Two-electron density-matrix bounds for triazene (H₂NNNH), (10e, 9o)

The model geometry is planar Cs, with these bond lengths in Å: N1–N2 1.32; N2–N3 1.24; N1–H1 1.02; N1–H2 1.01; N3–H3 1.04. Angles: N3–N2–N1 120°, H1–N1–N2 122°, H2–N1–N2 117°, H3–N3–N2 112°. Dihedrals: N3–N2–N1–H1 0°, H3–N3–N2–N1 0°. H is the Coulomb Hamiltonian of 10 electrons in the 9 natural orbitals of a ¹A′ CASSCF/def2-SVP solution, with 7 inner orbitals (7 a′) kept full. This finite model is defined by its integrals in double precision, and its lower bounds say nothing about the continuum.

Orbitals (Cs labels; main atomic weights):
1 (a″): π(N1–N2); N1 2p 87%, N2 2p 12%
2 (a′): σ(N1–H2); N1 2p 41%, H2 1s 31%
3 (a′): σ(N2–N3); N3 2p 42%, N2 2p 26%
4 (a′): σ(N2–N3, N3–H3); N3 2p 51%, H3 1s 31%
5 (a″): π(N2–N3); N3 2p 58%, N2 2p 37%
6 (a″): π*(N2–N3); N2 2p 49%, N3 2p 41%
7 (a′): σ*(N2–N3, N3–H3); H3 1s 33%, N3 2s 22%, N3 2p 20%
8 (a′): σ*(N2–N3, N3–H3); N3 2p 43%, H3 1s 20%, N2 2p 15%
9 (a′): σ*(N1–H2); H2 1s 57%, N1 2p 23%

The determinant Φ with occupations |222220000⟩ lies at −164.8741 hartree. E is H's lowest singlet eigenvalue, in millihartree (mEh) from there, and −E will be called the correlation energy. How closely does each positivity condition bound E, and what does it forbid?

Energy bounds are rounded outwards (lower ones down, upper ones up). The gaps and percentages that follow come from the printed numbers, and are rounded down where marked ≥.

⟨H⟩ is linear in the one- and two-electron density matrices (the moments), so its minimum under conditions that every state obeys is a lower bound, here certified in interval arithmetic. The minimizing moments are called the optimum. With annihilators a, occupations n = a†a and their total N, ⟨B†B⟩ ≥ 0 for any linear combination B of monomials aa (D), a†a† (Q) or a†a (G). For aaa (T1) or a†aa (T2), the three-electron terms cancel in ⟨B†B + BB†⟩ ≥ 0. The moments are spin-invariant, and obey the sum rules ⟨X(N − 10)⟩ = ⟨XS_z⟩ = 0 for X = 1 or a†a. So the 10 electrons form 15 singlet and 30 triplet pairs, and the 8 holes 10 and 18. The 918 distinct moments fill blocks of these sizes.
operators | A′ | A″
D, Q, spin 0 | 27 | 18
D, Q, spin 1 | 18 | 18
G, spin 0 | 45 | 36
G, spin 1 | 45 | 36
T1, spin 1/2 | 124 | 116
T1, spin 3/2 | 38 | 46
T2, spin 1/2 | 378 | 351
T2, spin 3/2 | 162 | 162

H couples Φ by V = 174 mEh to a function with occupations |222202000⟩ that lies Δ = 779 above it, so those two alone reach about Δ/2 − √(V² + Δ²/4) = −37. Full CI (2,688 ¹A′ functions) gives a state Ψ with the leading weights |222220000⟩ 0.931, |222202000⟩ 0.029, |222111010⟩ 0.0054, |202220002⟩ 0.0052, |221211100⟩ 0.0051, |221120110⟩ 0.0035 and occupations 1.996, 1.983, 1.978, 1.975, 1.926, 0.078, 0.025, 0.022, 0.018. Ψ proves E ≤ −124.924 and is numerically exact, so a lower bound's gap to that is its own slack. Among cheaper upper bounds, CISD (123 functions) gives −118.4, CISDT (545 functions) gives −118.8 and CISDTQ (1,401 functions) gives −124.808.

In the ladder, Pauli caps each spin orbital at one electron. An eigenvalue is the least value of a condition's mean square over B with coefficients of norm 1, and the last column has those below −10⁻⁵ of the next two conditions, at each optimum.
conditions | E ≥ | gap | gap over −E | seconds | eigenvalues
D | −10028 | 9903.076 | 7927% | 0.6 | Q −4.0, G −20
D+Pauli | −6880 | 6755.076 | 5407% | 0.6 | Q −1.0, G −7.2
DQ | −1107 | 982.076 | 786% | 0.6 | G −2.4, T1 −0.47
DG | −141.76 | 16.836 | 13% | 1.3 | Q −0.035, T1 −0.032
DQG | −134.11 | 9.186 | 7.4% | 1.1 | T1 −0.0051, T2 −0.0071
DQG+T1 | −127.94 | 3.016 | 2.4% | 3.0 | T2 −0.0024
DQG+T2 | −125.307 | 0.383 | 0.31% | 19 | –
DQG+T1+T2 | −125.307 | 0.383 | 0.31% | 22 | –

D alone lets orbital 2 [σ(N1–H2)] hold 4.74 electrons, and Pauli closes 32% of the D gap.

The D+Pauli optimum violates Q, for example on orbital 1 [π(N1–N2)]. For B = a†₁↑a†₁↓, B†B = (1−n₁↑)(1−n₁↓) = 1 − n₁↑ − n₁↓ + n₁↑n₁↓ has the mean 0.001 in Ψ, but −0.901 in that optimum. In all, Q closes 85% of the D+Pauli gap. Imposing this inequality alone gives E ≥ −6439, or 7.6% of the gain from Q.

The DQ optimum violates G, for example on orbitals 1 [π(N1–N2)], 4 [σ(N2–N3, N3–H3)] and 8 [σ*(N2–N3, N3–H3)]. Take B₁ = a†₁↑a₄↓ and B₂ = a†₁↑a₈↓.
rounded mean of | Ψ | DQ
B₁†B₁ = (1−n₁↑)n₄↓ = n₄↓ − n₁↑n₄↓ | 0.002 | 0.099
B₂†B₂ = (1−n₁↑)n₈↓ = n₈↓ − n₁↑n₈↓ | 0.000 | −0.077
B₁†B₂ = (1 − n₁↑)a†₄↓a₈↓ | 0.000 | 0.264
The last column's −0.077 for B₂ is already impossible, and the cross term makes it worse. For B = B₁ − B₂, ⟨B†B⟩ = 0.099 − 0.077 − 2×0.264 = −0.506, against 0.002 in Ψ. In all, G closes 99.1% of the DQ gap. Imposing this 2×2 block alone gains next to nothing. All of G on these 3 orbitals gains next to nothing.

The DG optimum violates Q, for example on orbitals 1 [π(N1–N2)] and 6 [π*(N2–N3)]. Take B₁ = a†₆↑a†₆↓ and B₂ = a†₁↑a†₁↓.
rounded mean of | Ψ | DG
B₁†B₁ = (1−n₆↑)(1−n₆↓) = 1 − n₆↑ − n₆↓ + n₆↑n₆↓ | 0.954 | 0.945
B₂†B₂ = (1−n₁↑)(1−n₁↓) = 1 − n₁↑ − n₁↓ + n₁↑n₁↓ | 0.001 | −0.002
B₁†B₂ = a₆↓a₆↑a†₁↑a†₁↓ = a†₁↑a†₁↓a₆↓a₆↑ | −0.029 | −0.083
The last column's −0.002 for B₂ is already impossible, and the cross term makes it worse. For B = B₁ + 7B₂, ⟨B†B⟩ = 0.945 − 49×0.002 − 14×0.083 = −0.315, against 0.597 in Ψ. In all, Q closes 45% of the DG gap. Imposing this 2×2 block alone gives E ≥ −140.88, or 12% of the gain from Q. All of Q on these 2 orbitals gives E ≥ −140.35, or 18% of that gain.

The DQG optimum violates T1, for example on orbitals 4 [σ(N2–N3, N3–H3)] and 7, 8 [σ*(N2–N3, N3–H3)]. Take B₁ = a₈↑a₇↓a₄↑ and B₂ = a₈↓a₈↑a₄↑ (braces are anticommutators).
rounded mean of | Ψ | DQG
{B₁†, B₁} = n₄↑n₇↓n₈↑ + (1−n₄↑)(1−n₇↓)(1−n₈↑) = 1 − n₄↑ − n₇↓ − n₈↑ + n₄↑n₇↓ + n₄↑n₈↑ + n₇↓n₈↑ | 0.0027 | 0.0024
{B₂†, B₂} = n₄↑n₈↑n₈↓ + (1−n₄↑)(1−n₈↑)(1−n₈↓) | 0.0038 | 0.0016
{B₁†, B₂} = −[n₄↑n₈↑ − (1−n₄↑)(1−n₈↑)]a†₇↓a₈↓ = (1 − n₄↑ − n₈↑)a†₇↓a₈↓ | −0.0024 | −0.0030
In the last column the cross term's size exceeds the Cauchy–Schwarz limit √(0.0024×0.0016) = 0.0020. For B = B₁ + B₂, ⟨B†B + BB†⟩ = 0.0024 + 0.0016 − 2×0.0030 = −0.0020, against 0.0017 in Ψ. In all, T1 closes 67% of the DQG gap. Imposing this 2×2 block alone gives E ≥ −134.06, or 0.8% of the gain from T1. All of T1 on these 3 orbitals gives E ≥ −134.03, or 1.3% of that gain.

The DQG optimum violates T2, for example on orbitals 2 [σ(N1–H2)], 3 [σ(N2–N3)], 6 [π*(N2–N3)] and 9 [σ*(N1–H2)]. Take B₁ = a†₆↓a₉↑a₃↓ and B₂ = a†₆↓a₉↑a₂↓.
rounded mean of | Ψ | DQG
{B₁†, B₁} = n₃↓(1−n₆↓)n₉↑ + (1−n₃↓)n₆↓(1−n₉↑) = n₆↓ − n₃↓n₆↓ + n₃↓n₉↑ − n₆↓n₉↑ | 0.0085 | 0.0038
{B₂†, B₂} = n₂↓(1−n₆↓)n₉↑ + (1−n₂↓)n₆↓(1−n₉↑) | 0.0019 | 0.0004
{B₁†, B₂} = [(1−n₆↓)n₉↑ − n₆↓(1−n₉↑)]a†₃↓a₂↓ = −(n₆↓ − n₉↑)a†₃↓a₂↓ | 0.0032 | 0.0026
In the last column the cross term's size exceeds the Cauchy–Schwarz limit √(0.0038×0.0004) = 0.0012. For B = B₁ − 2B₂, ⟨B†B + BB†⟩ = 0.0038 + 4×0.0004 − 4×0.0026 = −0.0050, against 0.0033 in Ψ. In all, T2 closes 96% of the DQG gap. Imposing this 2×2 block alone gives E ≥ −134.09, or 0.2% of the gain from T2. All of T2 on these 4 orbitals gives E ≥ −134.04, or 0.8% of that gain.

The DQG+T1 optimum violates T2, for example on orbitals 1 [π(N1–N2)], 2 [σ(N1–H2)], 6 [π*(N2–N3)] and 9 [σ*(N1–H2)]. Take B₁ = a†₂↓a₉↑a₁↑ and B₂ = a†₁↓a₆↑a₁↑.
rounded mean of | Ψ | DQG+T1
{B₁†, B₁} = n₁↑(1−n₂↓)n₉↑ + (1−n₁↑)n₂↓(1−n₉↑) = n₂↓ − n₁↑n₂↓ + n₁↑n₉↑ − n₂↓n₉↑ | 0.00791 | 0.00769
{B₂†, B₂} = n₁↑(1−n₁↓)n₆↑ + (1−n₁↑)n₁↓(1−n₆↑) | 0.00016 | 0.00001
{B₁†, B₂} = −[n₁↑ + (1−n₁↑)]a†₁↓a†₉↑a₆↑a₂↓ = −a†₁↓a†₉↑a₆↑a₂↓ | 0.00077 | 0.00119
In the last column the cross term's size exceeds the Cauchy–Schwarz limit √(0.00769×0.00001) = 0.00028. For B = B₁ − 5B₂, ⟨B†B + BB†⟩ = 0.00769 + 25×0.00001 − 10×0.00119 = −0.00396, against 0.00421 in Ψ. In all, T2 closes 87% of the DQG+T1 gap. Imposing this 2×2 block alone gains next to nothing. All of T2 on these 4 orbitals gives E ≥ −127.92, or 0.8% of the gain from T2.

The optima's moments, here and above, are uncertified. In this selection, n with no arrow counts both spins, and S is an orbital's spin.
rounded mean of | Ψ | DQG+T1+T2 | DQG+T1 | DQG | DQ
n₁ | 1.996 | 1.996 | 1.996 | 1.991 | 1.347
n₂ | 1.983 | 1.983 | 1.983 | 1.982 | 1.347
n₃ | 1.978 | 1.978 | 1.977 | 1.975 | 1.339
n₄ | 1.975 | 1.975 | 1.973 | 1.973 | 1.184
n₅ | 1.926 | 1.926 | 1.923 | 1.918 | 1.377
n₆ | 0.078 | 0.078 | 0.081 | 0.089 | 1.025
n₇ | 0.025 | 0.025 | 0.026 | 0.026 | 0.815
n₈ | 0.022 | 0.022 | 0.023 | 0.025 | 0.724
n₉ | 0.018 | 0.018 | 0.019 | 0.020 | 0.842
a†₆↑a†₆↓a₅↓a₅↑ | −0.168 | −0.168 | −0.170 | −0.177 | −0.053
a†₉↑a†₉↓a₂↓a₂↑ | −0.074 | −0.074 | −0.074 | −0.073 | −0.038
a†₈↑a†₈↓a₄↓a₄↑ | −0.053 | −0.053 | −0.056 | −0.063 | 0.052
S₅·S₆ | −0.008 | −0.008 | −0.008 | −0.007 | 0.072
S₄·S₈ | −0.005 | −0.005 | −0.005 | −0.005 | −0.135

So −125.307 ≤ E ≤ −124.924. CISD provably holds at least 118.4/134.11 ≥ 88.2% of the correlation energy by DQG, and 118.4/125.307 ≥ 94.4% by DQG+T1+T2.